How small can U⁺ be?

The uranium ion U⁺ has 91 electrons and a fixed nucleus, with H = Σᵢ(−½∇ᵢ² − 92/rᵢ) + W (continuum, nonrelativistic, atomic units), where W sums 1/rᵢⱼ over 4095 pairs. What do bounds on energies prove about ⟨Σrᵢ⟩, ⟨Σrᵢ²⟩ and ⟨Σ1/rᵢ²⟩ in an exact ground state, of energy E?

Bounds are rounded outwards (lower ones down, upper ones up), as are the two percentages that pin ⟨Σ1/rᵢ²⟩. The gap and percentages come from the printed numbers.

The Hartree–Fock determinant [Rn] 5f⁴ 6d ⁶L gives E ≤ −25664. So for an observable A and any number t, a lower bound L on H + tA gives, in the ground state, t⟨A⟩ ≥ L − E ≥ L + 25664. Smearing the 91 electrons to Gaussians of width s lowers their repulsion, and their difference from a screening charge (charges q shaped like exp(−r²/a²)) has a positive Coulomb energy. Dropping that square gives Onsager's inequality W ≥ Σᵢu(rᵢ) − D, with u(r) = maxₛ[Σq erf(r/√(a² + s²))/r − 1/(√(2π)s)] and D = ΣΣqq′/√(π(a² + a′²)). That leaves independent electrons, whose lowest levels we add up. At t = 0, (q, a) = (4, 0.024), (15.4, 0.087), (38.5, 0.27), (31.6, 0.91) gives D ≤ 9954.63 (the unrounded sum of self-energies near 266, 1088, 2190, 438 and cross terms near 770, 641, 157, 2358, 601, 1446). At a few radii, with one term for each Gaussian and the smeared electron's self-energy last, adding the terms as rounded:

r | best s | u(r) | screened charge 92 − ru
0.01 | 0.012 | 161 + 197 + 161 + 39 − 33 = 525 | 86.8
0.03 | 0.017 | 113 + 189 + 160 + 39 − 23 = 478 | 77.7
0.1 | 0.035 | 40.0 + 133.7 + 152.7 + 39.0 − 11.4 = 354.0 | 56.6
0.3 | 0.083 | 13.3 + 51.3 + 111.3 + 37.7 − 4.8 = 208.8 | 29.4
1 | 0.30 | 4.00 + 15.40 + 38.48 + 27.18 − 1.33 = 83.73 | 8.3
3 | 1.2 | 1.33 + 5.13 + 12.83 + 10.48 − 0.33 = 29.44 | 3.7

Lower bounds on the filled levels of −½∇² − 92/r + u are 1s² −3722.42, 2s² −650.41, 2p⁶ −631.02, 3s² −165.56, 3p⁶ −155.67, 3d¹⁰ −136.77, 4s² −42.50, 4p⁶ −37.85, 4d¹⁰ −29.07, 4f¹⁴ −16.85, 5s² −9.67, 5p⁶ −7.82, 5d¹⁰ −4.54, 6s² −1.82, 6p⁶ −1.36, 5f⁵ −0.85, so E ≥ −16131.03 − 9954.63 ≥ −26086. That gap, 422 or 1.6% of the upper bound's size, gets divided by t, so t can't be small, while a large t distorts the atom.

The virial theorem puts the kinetic energy at T ≤ 26086. Hardy's inequality gives ⟨Σ1/rᵢ²⟩ ≤ 8T ≤ 208688. Filling oscillator shells, 2 × 1.5 + 6 × 2.5 + 12 × 3.5 + 20 × 4.5 + 30 × 5.5 + 21 × 6.5 = 451.5, gives ⟨Σrᵢ²⟩ ≥ 451.5²/2T ≥ 3.9. Filling hydrogenic ones gives ⟨Σ1/rᵢ⟩ ≤ 2√((2/2 + 8/8 + 18/18 + 32/32 + 31/50)T) ≤ 695, so ⟨Σrᵢ⟩ ≥ 91²/695 ≥ 11.9. Adding tA to the one-electron potential, and refitting the screening, gives, around the best t:

A | t | L | ⟨A⟩
Σ1/rᵢ² | −0.02 | −27075 | ≤ 70550
Σ1/rᵢ² | −0.05 | −29004 | ≤ 66800
Σ1/rᵢ² | −0.1 | −35317 | ≤ 96530
Σ1/rᵢ² | 0.03 | −24879 | ≥ 26166
Σ1/rᵢ² | 0.07 | −23605 | ≥ 29414
Σ1/rᵢ² | 0.15 | −21725 | ≥ 26260
Σrᵢ | 50 | −24238 | ≥ 28.5
Σrᵢ | 100 | −22672 | ≥ 29.9
Σrᵢ | 200 | −19861 | ≥ 29.0
Σrᵢ² | 50 | −25006 | ≥ 13.1
Σrᵢ² | 100 | −24254 | ≥ 14.1
Σrᵢ² | 200 | −23040 | ≥ 13.1

With the term 100r², (q, a) = (2.3, 0.018), (8.8, 0.058), (25.7, 0.16), (54.3, 0.42) gives D ≤ 12497.74 and, per electron, the lower bounds 1s² −3676.64, 2s² −605.89, 2p⁶ −586.48, 3s² −123.43, 3p⁶ −113.41, 3d¹⁰ −94.00, 4s² −0.49, 4p⁶ 4.17, 4d¹⁰ 12.95, 4f¹⁴ 24.92, 5s² 47.30, 5p⁶ 49.65, 5d¹⁰ 53.84, 5f¹³ 58.61, so H + tA ≥ −11756.01 − 12497.74 ≥ −24254. Hence ⟨Σrᵢ²⟩ ≥ (−24254 + 25664)/100 ≥ 14.1. Compared with t = 0, this filling has 8 more in 5f, with 2 fewer in 6s and 6 fewer in 6p.

With the term 100r, (q, a) = (2.3, 0.018), (9.8, 0.06), (27.6, 0.17), (51.1, 0.43) gives D ≤ 12535.48 and, per electron, the lower bounds 1s² −3671.72, 2s² −596.97, 2p⁶ −578.27, 3s² −108.76, 3p⁶ −99.25, 3d¹⁰ −80.99, 4s² 20.49, 4p⁶ 25.01, 4d¹⁰ 33.49, 4f¹⁴ 44.90, 5s² 68.34, 5p⁶ 70.59, 5d¹⁰ 74.64, 5f¹³ 79.46, so H + tA ≥ −10135.78 − 12535.48 ≥ −22672. Hence ⟨Σrᵢ⟩ ≥ (−22672 + 25664)/100 ≥ 29.9.

The term −0.05/r² lowers the effective l of s states to √(¼ − 0.1) − ½ = −0.11. Then (q, a) = (3.6, 0.02), (15, 0.081), (38.5, 0.26), (32.3, 0.89) gives D ≤ 10104.13 and, per electron, the lower bounds 1s² −4841.51, 2s² −763.26, 2p⁶ −658.22, 3s² −190.62, 3p⁶ −161.24, 3d¹⁰ −138.93, 4s² −49.17, 4p⁶ −39.26, 4d¹⁰ −29.54, 4f¹⁴ −16.92, 5s² −11.47, 5p⁶ −8.18, 5d¹⁰ −4.65, 6s² −2.15, 6p⁶ −1.44, 5f⁵ −0.88, so H + tA ≥ −18898.88 − 10104.13 ≥ −29004. Hence ⟨Σ1/rᵢ²⟩ ≤ (−29004 + 25664)/(−0.05) ≤ 66800.

For comparison, per electron in the determinant's (not canonical) orbitals:

subshell | ⟨1/r²⟩ | ⟨r⟩ | ⟨r²⟩
1s | 16758 | 0.0164 | 0.000361
2s | 1901 | 0.0687 | 0.00553
2p | 635 | 0.0580 | 0.00406
3s | 446 | 0.171 | 0.0333
3p | 149 | 0.162 | 0.0304
3d | 87.6 | 0.141 | 0.0230
4s | 121 | 0.365 | 0.150
4p | 40.4 | 0.364 | 0.150
4d | 22.7 | 0.361 | 0.149
4f | 13.9 | 0.348 | 0.141
5s | 30.7 | 0.757 | 0.638
5p | 9.97 | 0.790 | 0.698
5d | 4.89 | 0.885 | 0.888
5f | 1.68 | 1.34 | 2.18
6s | 5.26 | 1.76 | 3.44
6p | 1.54 | 1.98 | 4.41
6d | 0.458 | 2.97 | 10.3
sum over all 91 | 44893 | 53.5 | 71.9

So ⟨Σ1/rᵢ²⟩, of which 1s supplies 75%, is pinned between 65% and 149% of the determinant's value. The bound on ⟨Σrᵢ⟩ reaches 56% (from T alone, 22%), and that on ⟨Σrᵢ²⟩, of which 6p supplies 37%, reaches 20% (from T alone, 5.4%). Neither gets an upper bound, since for t < 0 the energy is unbounded below.